The N1–N2 midpoint density in hydrazine from density matrices under an energy cap

Hydrazine, H₄N₂, has the SMILES NN, whose order numbers its heavy atoms. The conformer taken has these (x, y, z) in Å and their images under x → −x and (y, z) → (−y, −z): N1 (0, −0.10, −0.74), H on N1 (0.80, 0.46, −1.05). Ĥ is the Coulomb Hamiltonian of 8 electrons (10 more are frozen) in 7 orbitals: 3ag² 1bg² 3bu² 4ag² of Hartree–Fock (RHF) in cc-pVDZ, and the span of their 3 most occupied MP2 natural virtuals. Its rounded integrals define a finite-basis problem, not the continuum one. Energies are in mEh, with totals counted from E(RHF) = −111.180 Eh. The Fock levels are 3ag −571, 1bg −556 (47% on H), 3bu −536, 4ag −360, 4bu 533, 5bu 995 and 5ag 1000. Percentages are uncertified weights of orbitals on atoms (all H together) and, below, of vectors in excitations i → a of the RHF determinant (only the largest are listed).

ψ is the lowest of 149 ¹Ag states (in C₂h), and A is the N1–N2 midpoint density, the density of all electrons halfway between those nuclei (in a₀⁻³). Operators are projected on these states. Enclose ⟨A⟩ in ψ by semidefinite programs over the 239 elements of the one- and two-electron density matrices, given the electron number N, the spin S and an upper bound U on the energy. Bounds are rounded outwards. Widths are taken from the printed bounds; other table entries, intermediate steps and diagnostics use unrounded values.

The one-electron matrix of A has the rounded eigenvalues 0 (×6), 0.0916, and the frozen electrons add 0.1033. Filling the unrounded ones from either end with 4 pairs gives A₋ = 0.103 ≤ A ≤ A₊ = 0.287. Shell by shell, RHF gives 0.10331 (frozen electrons) + 2×0.08175 (3ag) + 2×0.00500 (4ag) ≈ 0.2768. Every state has ⟨O†O⟩ ≥ 0 for O ~ aa (D), a†a† (Q) and a†a (G), and ⟨O†O + OO†⟩ ≥ 0 for aaa (T1) and a†aa (T2). For O ~ a†a that keep its spin and spatial symmetry, the eigenstate ψ also obeys 6 Brillouin equations ⟨[Ĥ, O]⟩ = 0 (B) and, being the lowest, stability, ⟨[O†, [Ĥ, O]]⟩ ≥ 0 (St). So ⟨A⟩ lies between the extremes of A over all density matrices that pass these tests and have ⟨Ĥ⟩ ≤ U; no gap is needed. With U = −52.00, from full CI, verified dual solutions give these intervals, whose widths are in units of 0.00254, the distance from RHF's 0.27680 to the uncertified true 0.27426:
conditions | largest block | seconds | energy ≥ | ⟨A⟩ | width
D and occupations ≤ 2 | 13 | 0.13 | −2516 | [0.103, 0.287] | 72
DQ | 13 | 0.15 | −181 | [0.238, 0.285] | 19
DQG | 19 | 0.32 | −54.6 | [0.2707, 0.2771] | 2.5
DQG + B | 19 | 0.33 | −54.6 | [0.2722, 0.2755] | 1.3
DQG + T1 + T2 | 117 | 4.2 | −52.11 | [0.2736, 0.2749] | 0.51
DQG + T1 + T2 + B | 117 | 4.6 | −52.11 | [0.27393, 0.27455] | 0.24

B removes 48% of the DQG width. It cannot raise the energy bound, since the relaxed set is closed under orbital rotations. T1 and T2 take the distance from that bound to U from 2.6 to 0.11, for which a square-root law predicts a width of 0.0064×√(0.11/2.6) ≈ 0.0013; it is 0.0013. Keeping occupations between 0 and 2, DQG + B gives [0.2716, 0.2758] without D, [0.2710, 0.2761] without Q and [0.245, 0.278] without G.

On states of this N and S, with the squares O†O sorted by O's spin, the DQG certificates read, with rounded multipliers, A − 0.2707 ⪰ 0.000690(U − Ĥ) + squares, whose mean in ψ includes 44% from singlet G, 19% from triplet G and 13% from triplet D; and 0.2771 − A ⪰ 0.000537(U − Ĥ) + squares, whose mean in ψ includes 41% from singlet G, 16% from triplet D and 16% from triplet G. DQG's extreme one-electron density matrices (uncertified) differ most in:
element | of A | at the minimum | in ψ | at the maximum
3ag–5ag | 0.02 | −0.060 | −0.007 | 0.048
4ag–5ag | 0.0049 | −0.016 | −0.002 | 0.017
4bu | 0 | 0.041 | 0.030 | 0.023
3ag | 0.0817 | 1.963 | 1.976 | 1.980
The minimum has |⟨[Ĥ, O]⟩| = 130 for the rotation of 3ag into 5ag, and a violated doublet T2 condition, led by a†(3bu) a(3bu) a(4bu). The maximum has |⟨[Ĥ, O]⟩| = 130 for the rotation of 3ag into 5ag, and a violated doublet T2 condition, led by a†(3bu) a(3bu) a(4bu).

Looser caps give these intervals, beside the extremes over genuine states under the same cap:
cap U | all ¹Ag states (uncertified) | DQG | DQG + B | DQG + B + St
none | – | [0.103, 0.287] | [0.103, 0.287] | [0.103, 0.287]
0 (RHF) | [0.256, 0.284] | [0.255, 0.285] | [0.261, 0.278] | [0.261, 0.278]
−51.0 (CISD) | [0.2722, 0.2761] | [0.2701, 0.2776] | [0.2718, 0.2757] | [0.2718, 0.2757]
−52.00 (full CI) | [0.27408, 0.27444] | [0.2707, 0.2771] | [0.2722, 0.2755] | [0.2722, 0.2755]

Under the RHF cap, DQG + B gives a narrower interval than perfect knowledge of which density matrices belong to states would. The RHF value, 0.276798, is first excluded by DQG + B, and DQG + T1 + T2 + B proves that correlation in this space lowers ⟨A⟩ by 0.00224 to 0.00287 a₀⁻³.